A moment bootstrap for the site-dependent Hubbard model on a two-dimensional net with 8-rings and four sites per cell at n = 1

Spin-½ electrons move on an infinite two-dimensional lattice with sites A, B, C and D in each cell. Each cell's bonds, with the far end's cell offset in brackets, are of two types:
  α: A–B, C–D
  β: B–D, C–A(1,0), C–A(0,1), D–B(1,1)
Each site has three bonds.

  H = −Σ_bonds t T_ij + Σ_sites (U/2) q_i²,

with T_ij = Σ_σ (c†_iσ c_jσ + h.c.) and q_i = n_i − 1. Here t = 1; U = −2 on A and D; U = 12 on B and C. There is n = 1 electron per site, and e is the ground-state energy per site. Which families of operators raise the lower bound on e most?

Bounds on e are rounded outwards (lower ones down, upper ones up), and a tiny safety margin can shift even round values. Gaps and percentages come from the rounded bounds.

For any operators O_a, the matrix ⟨O_a† O_b⟩ is positive semidefinite. The expectation values (moments) of a ground state averaged over the symmetries of H, particle–hole included, obey this. So the least energy of all symmetric moments that do, and that have the given density, is a lower bound, which a sum of squares certifies. Sites are named by position, so B10 is site B of cell (1,0). The equations of motion
  [c↑(A11), H] = −[c↑(C01) + c↑(C10) + c↑(B11)] − 2(n↓(A11) − ½) c↑(A11),
  [c↑(B11), H] = −[c↑(D00) + c↑(A11) + c↑(D11)] + 12(n↓(B11) − ½) c↑(B11)
suggest which O to try.

Positive density matrices on single bonds, kept throughout, give e ≥ −2.0001. At that optimum the amplitudes g = ⟨c†_i↑ c_j↑⟩ around site A have Σg² = 3 × 0.4616² ≈ 0.639, above Pauli's limit ⟨n↑⟩(1 − ⟨n↑⟩) = 0.500 × 0.500 ≈ 0.250. Operators are taken from windows: those of radius 0 to 3, counted in bonds, around the sites B00 D00 hold 2, 6, 14 and 30 sites. Taking as O every c_i and c†_i in the largest window gives −1.4645. That optimum has Σg² = 3 × 0.261² ≈ 0.204. The site is empty, spin up, spin down or doubly occupied with probabilities 0.245, 0.255, 0.255 and 0.245, for which Cauchy–Schwarz allows 0.255(√0.245 + √0.245)² ≈ 0.250. Adding b_iσ = (2n_i,−σ − 1)c_iσ gives −1.1403. With windows of radius 0, 1, 2 and 3 this bound is −2.0001, −1.1954, −1.1519 and −1.1403.

Upper bounds come from trial states. Uncorrelated sites, filled at random so as to minimize just the on-site terms, have energy −0.5. A Hartree–Fock state in a doubled cell (local spins up to 0.46, a net spin of 0.03 per site, densities that differ by up to 1.72 on equivalent sites) gives e ≤ −0.7387. Separate strips holding 8/9 of the bonds, in matrix-product states of bond dimension 120, give e ≤ −0.8170. A gap is the distance from a lower bound to −0.8170, relative to the energy −0.5 + 0.8170 = 0.3170 gained over the uncorrelated sites.

Each round now tries every remaining family and keeps the best. One-site operators fill the window of radius 3, and the others that of radius 2, which has 13 bonds. Here a pair i, j is a bond; l is two bonds from i; S is the spin. Adjoints and all spin components are included. The 4-site ρ is the density matrix of the sites A00 B00 C00 D00. A ground state also has ⟨[H, O]⟩ = 0, which is tried for number-conserving O of low degree whose equation needs no new moments. Each entry is the rise of the rounded lower bound, in percent of the distance 0.3233 from −1.1403 to the upper bound, and 0 stands for anything under 0.05.
family | new moments at first | round 1 | round 2 | round 3
{n_i, n_i², S_i, c†_i c_j} | 358 | 0.2 | 0 | 0
{c_i c_i, c_i c_j} | 114 | 0.2 | 0 | 0
q_i c_j | 209 | 8.6 | 0.2 | 0.1
S_i c_j | 254 | 41.4 | kept | kept
c†_i c_j c_j | 207 | 6.7 | 0.1 | 0.1
S_i S_j | 83 | 0 | 0 | 0
S_i b_j | 254 | 14.4 | 1.0 | kept
q_i b_j | 209 | 7.5 | 0 | 0.1
q_i c_l | 387 | 0.9 | 0.8 | 1.2
4-site ρ | 456 | 15.7 | 0.4 | 0.6
⟨[H, O]⟩ = 0 | 0 | 0 | 0 | 0.1
Most of what 4-site ρ offered in round 1 is also supplied by S_i c_j. Most of what S_i b_j offered in round 1 is also supplied by S_i c_j.

In the ladder each row adds to those above it. The last columns are some uncertified means at one optimum. Sums and limits use their unrounded values.
added | moments | largest matrix | seconds for this solve alone | lower bound | gap | q_i² on A and D | q_i² on B and C | T_ij on α | T_ij on β | S_i·S_j on β | Σg² | its Cauchy–Schwarz limit
bonds only | 14 | 4 | <0.1 | −2.0001 | 373% | 0.308 | 0.308 | 1.846 | 1.846 | −0.519 | 0.639 | 0.213
c_i | 40 | 30 | <0.1 | −1.4645 | 204% | 0.491 | 0.115 | 1.043 | 1.043 | −0.371 | 0.204 | 0.250
b_i | 108 | 60 | <0.1 | −1.1403 | 102% | 0.832 | 0.130 | 0.744 | 0.743 | −0.048 | 0.104 | 0.140
S_i c_j | 362 | 86 | 0.2 | −1.0065 | 60% | 0.660 | 0.148 | 0.738 | 0.752 | −0.127 | 0.105 | 0.224
S_i b_j | 790 | 112 | 0.8 | −1.0034 | 59% | 0.645 | 0.149 | 0.742 | 0.756 | −0.126 | 0.106 | 0.229
q_i c_l | 1441 | 148 | 2 | −0.9996 | 58% | 0.640 | 0.149 | 0.742 | 0.757 | −0.127 | 0.106 | 0.230
A spin with three neighbours has Σ_j S_i·S_j ≥ −1.25. In the row 'c_i', site A holds a spin with probability 0.510, which allows −0.638, yet the sum is −1.112. The later rows respect this to 0.01 at that site.

From the bound −0.9996 after round 3, leaving out c_i costs 0.3329; b_i costs 0.2709; S_i c_j costs 0.0865; S_i b_j costs 0.0042; q_i c_l costs 0.0038.

The gap 0.1826 of the best bound splits among the terms of H by the difference of their uncertified means:
term | coefficient per site | mean in the bound | in the best trial state | part of the gap
q_i² on A and D | −0.5 | 0.6397 | 0.6274 | 0.006
q_i² on B and C | 3 | 0.1495 | 0.1217 | −0.083
T_ij on α bonds | −0.5 | 0.7424 | 0.7157 | 0.013
T_ij on β bonds | −1 | 0.7570 | 0.5105 | 0.247

Result: −0.9996 ≤ e ≤ −0.8170, a gap of 58%. The best mean-field energy found, −0.7387, is too high by 0.0783 to 0.2609.